A quantum dot of twelve unit cubes in three layers

Layer 1:
· A · ·
· B · ·
· C · ·

Layer 2:
· D · ·
· E F ·
G H I J

Layer 3:
· · · ·
· K · ·
· L · ·

Layers are stacked along z, with x to the right and y up the page. Bound the lowest eigenvalue λ of the continuum −∇² in the union of A to L, with ψ = 0 on its surface. Which shared faces matter most to the lower bound?

Bounds are rounded outwards (lower ones down, upper ones up). Gaps and losses come from the printed bounds.

Enlarging the dot lowers λ, so the enclosing 4×3×3 box gives λ ≥ π²(1/16 + 1/9 + 1/9) ≥ 2.810. The ball of the same volume 12, with a radius just under 1.4203, lies lower too (Faber–Krahn), so λ ≥ π²/1.4203² ≥ 4.892. Along a wall-to-wall chord of length ℓ, the kinetic energy is at least π²/ℓ² per unit probability. Summed over the axis-parallel chords through a point, 1/ℓ² is 1/16 + 1/9 + 1/9 = 41/144 in H; 1/9 + 1/9 + 1/4 = 17/36 in E; 1/9 + 1/9 + 1 = 11/9 in B and C; 1/16 + 1/4 + 1 = 21/16 in I; 1/9 + 1/4 + 1 = 49/36 in A, D, K and L; 1/4 + 1/4 + 1 = 3/2 in F; and no less in G and J. So λ ≥ 41π²/144 ≥ 2.810.

A plane section, which costs at least its own lowest level (certified separately), can replace two of the chords. Each cube then pays for its section and for the chord normal to it.

normal | sections and their lower bounds | a cheapest cube | λ ≥
x | ABCDEHKL 2.72; FI 12.33; G, J 19.73 | H: 2.72 + π²/16 | 3.33
y | CGHIJL 6.52; BEFK 8.10; AD 12.33 | C: 6.52 + π²/9 | 7.61
z | DEFGHIJ 4.30; ABC 10.96; KL 12.33 | E: 4.30 + π²/9 | 5.39

The inscribed 1×3×2 box ABCDEH gives λ ≤ 49π²/36 ≤ 13.44. A better trial state mixes the normalized ground states of four boxes, each extended by zero: u₁ on ABCDEH (1×3×2, level 13.44), u₂ on BCEHKL (1×2×3, level 13.44), u₃ on EFHI (2×2×1, level 14.81) and u₄ on GHIJ (4×1×1, level 20.36). Where they overlap, (∫uᵢuⱼ, ∫∇uᵢ·∇uⱼ) is (0.656, 7.92) for u₁u₂; (0.291, 1.77) for u₁u₃; (0.124, 0.521) for u₁u₄; (0.429, 2.60) for u₂u₃; (0.249, 1.05) for u₂u₄; (0.509, 6.60) for u₃u₄. These are rounded to the safe side, and ψ = 5u₁ + 10u₂ + 9u₃ + 2u₄ has ∫ψ² ≥ 409.774 and ∫|∇ψ|² ≤ 4670.37, so λ ≤ 11.40.

Hersch's method gives each shared face its own number p, and adds p∫ψ² over that face to the energy on one side and −p∫ψ² on the other, which changes nothing in total. Each cube then separates into intervals with these Robin coefficients at their ends (∞ at walls), and λ is at least the lowest cube's level. The table gives each interval's two coefficients and its ground state, with rounded constants and coordinates measured within the cube, and adds up the exact levels, each rounded down.

cube | x ends: ground state | y | z | level ≥
A | (∞, ∞): sin(πx) | (−1.3, ∞): sinh(0.978(1−y)) | (∞, −1): z | 9.86 − 0.96 = 8.90
B | (∞, ∞): sin(πx) | (0.1, 1.3): cos(1.01y − 0.099) | (∞, −1.6): sinh(1.43z) | 9.86 + 1.01 − 2.04 = 8.83
C | (∞, ∞): sin(πx) | (∞, −0.1): sin(1.50y) | (∞, −1.9): sinh(1.80z) | 9.86 + 2.26 − 3.24 = 8.88
D | (∞, ∞): sin(πx) | (−2.3, ∞): sinh(2.25(1−y)) | (1, ∞): sin(2.03(1−z)) | 9.86 − 5.06 + 4.11 = 8.91
E | (∞, 2): sin(2.29x) | (−0.2, 2.3): sin(0.969(1−y) + 0.40) | (1.6, 2): cos(1.65z − 0.77) | 5.23 + 0.93 + 2.72 = 8.88
F | (−2, ∞): sinh(1.92(1−x)) | (0.3, ∞): sin(1.74(1−y)) | (∞, ∞): sin(πz) | −3.67 + 3.03 + 9.86 = 9.22
G | (∞, −3.3): sinh(3.29x) | (∞, ∞): sin(πy) | (∞, ∞): sin(πz) | −10.83 + 9.86 + 9.86 = 8.89
H | (3.3, 1.7): sin(1.82x + 0.50) | (∞, 0.2): sin(1.69y) | (1.9, 1.9): cos(1.69z − 0.84) | 3.30 + 2.85 + 2.85 = 9.00
I | (−1.7, 3.3): sinh(1.66(1−x) + 0.55) | (∞, −0.3): sin(1.35y) | (∞, ∞): sin(πz) | −2.76 + 1.82 + 9.86 = 8.92
J | (−3.3, ∞): sinh(3.29(1−x)) | (∞, ∞): sin(πy) | (∞, ∞): sin(πz) | −10.83 + 9.86 + 9.86 = 8.89
K | (∞, ∞): sin(πx) | (0.1, ∞): sin(1.63(1−y)) | (−2, ∞): sinh(1.92(1−z)) | 9.86 + 2.66 − 3.67 = 8.85
L | (∞, ∞): sin(πx) | (∞, −0.1): sin(1.50y) | (−1.9, ∞): sinh(1.80(1−z)) | 9.86 + 2.26 − 3.24 = 8.88

Hence λ ≥ 8.83, set by B, which beats the planes' 7.61. Subdividing tightens this. Each row below uses the optimal p on its grid for the lower bound, and Rayleigh–Ritz with piecewise triquadratic functions for the upper one. Graded parts grow as 1:3:5 from both ends.

parts per side | numbers p | functions | lower | upper | gap/upper | time
1 | 15 | 31 | 8.95 | 10.12 | 12% | 8 ms
2 equal | 204 | 471 | 9.10 | 9.94 | 8.5% | 30 ms
4 equal | 1968 | 4879 | 9.41 | 9.85 | 4.5% | 0.4 s
4 graded | 1968 | 4879 | 9.53 | 9.82 | 3.0% | 0.4 s
6 graded | 7020 | 17831 | 9.65 | 9.80 | 1.5% | 2.7 s

The undivided cubes give 8.958 with optimal p. Here one face at a time is held at p = 0, a plain Neumann cut, and the others are re-optimized.

face | size of its best p | λ ≥ | loss
E–F | 2.05 | 7.792 | 1.166
G–H | 3.29 | 8.117 | 0.841
E–K | 1.96 | 8.338 | 0.620
H–I | 1.72 | 8.380 | 0.578
C–H | 1.91 | 8.388 | 0.570
H–L | 1.91 | 8.395 | 0.563
B–E | 1.55 | 8.422 | 0.536
D–E | 2.29 | 8.498 | 0.460
A–B | 1.29 | 8.915 | 0.043
I–J | 3.29 | 8.928 | 0.030
E–H | 0.16 | 8.929 | 0.029
A–D | 0.99 | 8.937 | 0.021
F–I | 0.27 | 8.949 | 0.009
K–L | 0.06 | 8.957 | 0.001

No other face costs more than the last row.